Cutting a 16-site piece of the square lattice into fragments: lower bounds in the Hubbard model

The sites, with one orbital each, lie on a square grid:

 1   2   3
 4       5   6   7
 8   9  10      11  12
    13  14      15  16

The 18 nearest-neighbour bonds are 1–2–3, 5–6–7, 8–9–10, 11–12, 13–14, 15–16, 1–4, 3–5, 4–8, 5–10, 7–11, 9–13, 10–14, 11–15 and 12–16. The Hamiltonian is H = −t Σ hᵢⱼ + U Σ nᵢ↑nᵢ↓, where hᵢⱼ = Σσ (c†ᵢσ cⱼσ + h.c.) hops along a bond. Here t = 1 and U = 8, so energies are in units of t.

We bound E₀, the lowest energy of this finite lattice model with 10 electrons, using interacting pieces of at most six sites.

Bounds are rounded outwards (lower ones down, upper ones up). Gaps and percentages come from the printed numbers.

From above, the best determinant found, with Sᶻ = 4, gives −9.860 and a matrix-product state of bond dimension 200 gives E₀ ≤ −12.533, with a hopping energy of −14.5. For a lower bound, put xᵢ = nᵢ − 1 and qᵢ = xᵢ²/2. Since Σxᵢ = −6, the on-site terms equal 8Σqᵢ − 24, and any multiple μ(Σxᵢ + 6) can be subtracted. If H is cut into pieces, E₀ is at least the sum of their lowest eigenvalues, each taken over all electron numbers N and spins S (Anderson's bound).

Start with the stars (a site and its neighbours). Each term is shared equally among those of the 16 pieces that contain it. Here μ = −3.6, which leaves a constant of −2.4. Like pieces share a row.

piece | how many | N, S | energy ≥
−0.5(h₁₂ + h₂₃) + (8/3)(q₁ + q₂ + q₃) + 1.2(x₁ + x₂ + x₃) | 4 | 2, 0 | −0.812
−0.5(h₂₃ + h₃₅) + (8/3)(q₂ + q₃) + 2q₅ + 1.2(x₂ + x₃) + 0.9x₅ | 8 | 2, 0 | −0.833
−0.5(h₃₅ + h₅₆ + h₅,₁₀) + (8/3)(q₃ + q₆) + 2(q₅ + q₁₀) + 1.2(x₃ + x₆) + 0.9(x₅ + x₁₀) | 2 | 2, 0 | −1.095
−0.5(h₅,₁₀ + h₉,₁₀ + h₁₀,₁₄) + 2(q₅ + q₉ + q₁₀) + (8/3)q₁₄ + 0.9(x₅ + x₉ + x₁₀) + 1.2x₁₄ | 1 | 2, 0 | −1.119
−0.5(h₇,₁₁ + h₁₁,₁₂ + h₁₁,₁₅) + (8/3)(q₇ + q₁₂ + q₁₅) + 2q₁₁ + 1.2(x₇ + x₁₂ + x₁₅) + 0.9x₁₁ | 1 | 2, 0 | −1.071

So E₀ ≥ −2.4 − 4×0.812 − 8×0.833 − 2×1.095 − 1.119 − 1.071 = −16.692. The pieces' ground states disagree: ⟨h₇,₁₁⟩ is 1.02 in {7, 11, 12, 15} but 1.16 in {6, 7, 11} (the symmetry-averaged trial state has 0.74), and ⟨q₁₀⟩ is 0.189 in {10, 13, 14} but 0.300 in {8, 9, 10, 13} (the trial state has 0.224). Moving a little of a term to the piece where it contributes the higher energy raises the sum.

The next table tunes the shares, then adds a free-electron piece that spans the whole graph (its minimum is −Σ|one-electron levels|), and then lets overlapping pieces trade terms Sᵢ·Sⱼ, xᵢxⱼ and longer hops that cancel in the sum. Each entry has its own tuned μ. A piece that lies inside a larger one is dropped. A linking piece is a bond that those rings miss, with its neighbours if that makes at most six.

pieces | how many | sites in each | equal | tuned | free piece | trades | gap/hopping energy | seconds
bonds | 18 | 2 | −18.00 | −17.72 | −16.71 | −16.71 | 29% | 1.8
stars | 16 | 3–4 | −16.67 | −15.28 | −15.27 | −14.64 | 15% | 4.7
connected triples | 24 | 3 | −17.19 | −16.51 | −16.01 | −15.09 | 18% | 4.7
squares with linking pieces | 12 | 4–6 | −14.74 | −13.70 | −13.70 | −13.59 | 7.3% | 11
connected sets of four | 30 | 4 | −15.29 | −14.05 | −14.05 | −13.82 | 8.9% | 21
bonds with all their neighbours | 12 | 4–6 | −14.51 | −13.35 | −13.35 | −13.21 | 4.7% | 16

For the bonds with all their neighbours, the three steps remove 59%, 0% and 7% of the equal shares' gap.

Here is a whole certificate on the stars, with the shares from the column “tuned” rounded. Here μ = −4. Three pieces are left with no terms. A piece's slack is its mean in the trial state less its bound.

piece | copies | N, S | energy ≥ | slack
−0.6(h₁₂ + h₂₃) + 2.3q₁ + 5.4q₂ + 2.4q₃ + 1.4x₁ + 2.9x₂ + 1.5x₃ | 1 | 1, 1/2 | −1.363 | 0.255
−0.4h₁₂ − 0.3h₁₄ + 3.5q₁ + 1.3q₂ + 1.1q₄ + 1.3x₁ + 0.4x₂ + 0.3x₄ | 1 | 3, 1/2 | −0.345 | 0.168
−0.7h₁₄ − 0.8h₄₈ + 2.2q₁ + 6.2q₄ + 3.4q₈ + 1.3x₁ + 3.4x₄ + 2x₈ | 1 | 2, 0 | −1.656 | 0.287
−0.4h₂₃ − 0.1h₃₅ + 1.3q₂ + 2.4q₃ + 0.1q₅ + 0.7x₂ + 1.2x₃ + 0.1x₅ | 1 | 2, 0 | −0.499 | 0.100
−0.9h₃₅ − 0.8(h₅₆ + h₅,₁₀) + 3.2q₃ + 7.2q₅ + 2.7q₆ + 1.8q₁₀ + 1.3x₃ + 3.5x₅ + 1.2x₆ + 0.7x₁₀ | 1 | 2, 0 | −1.702 | 0.389
−0.2h₄₈ + 0.7q₄ + 1.1q₈ − 0.1q₉ + 0.3x₄ + 0.6x₈ | 1 | 1, 1/2 or 3, 1/2 | −0.257 | 0.087
−0.2h₅₆ − 0.7h₆₇ + 0.3q₅ + 4q₆ + 2.6q₇ + 0.3x₅ + 2.1x₆ + 1.4x₇ | 1 | 1, 1/2 | −0.977 | 0.216
−0.2(h₅,₁₀ + h₉,₁₀) − 0.3h₁₀,₁₄ + 0.4q₅ + 0.3q₉ + 2.6q₁₀ + 1.1q₁₄ + 0.1(x₅ + x₉) + 1.2x₁₀ + 0.4x₁₄ | 1 | 3, 1/2 | −0.429 | 0.150
−0.3h₆₇ − 0.1h₇,₁₁ + 1.3q₆ + 2.2q₇ + 0.1q₁₁ + 0.7x₆ + 1.2x₇ + 0.1x₁₁ | 1 | 1, 1/2 | −0.443 | 0.104
−0.9h₇,₁₁ − (h₁₁,₁₂ + h₁₁,₁₅) + 3.2q₇ + 7.9q₁₁ + 3.6(q₁₂ + q₁₅) + 1.4(x₇ + x₁₂ + x₁₅) + 3.9x₁₁ | 1 | 3, 1/2 | −1.913 | 0.444
−(h₈₉ + h₉,₁₃) − 0.8h₉,₁₀ + 3.5q₈ + 7.8q₉ + 1.7q₁₀ + 3.6q₁₃ + 1.4x₈ + 3.9x₉ + 0.7x₁₀ + 1.5x₁₃ | 1 | 3, 1/2 | −1.939 | 0.438
−0.7h₁₀,₁₄ − h₁₃,₁₄ + 1.9q₁₀ + 4.4q₁₃ + 6.9q₁₄ + 1.4x₁₀ + 2.5x₁₃ + 3.6x₁₄ | 1 | 1, 1/2 | −1.877 | 0.187
−(h₁₂,₁₆ + h₁₅,₁₆) + 4.4(q₁₂ + q₁₅) + 8q₁₆ + 2.6(x₁₂ + x₁₅) + 4x₁₆ | 1 | 2, 0 | −2.094 | 0.135

So E₀ ≥ −1.363 − 0.345 − 1.656 − 0.499 − 1.702 − 0.257 − 0.977 − 0.429 − 0.443 − 1.913 − 1.939 − 1.877 − 2.094 = −15.494. The slacks add up to 2.960, which is this certificate's gap up to rounding, and 15% of that lies in the piece on {7, 11, 12, 15}. The best entry in the table of all the cuts gives −13.21 ≤ E₀ ≤ −12.533.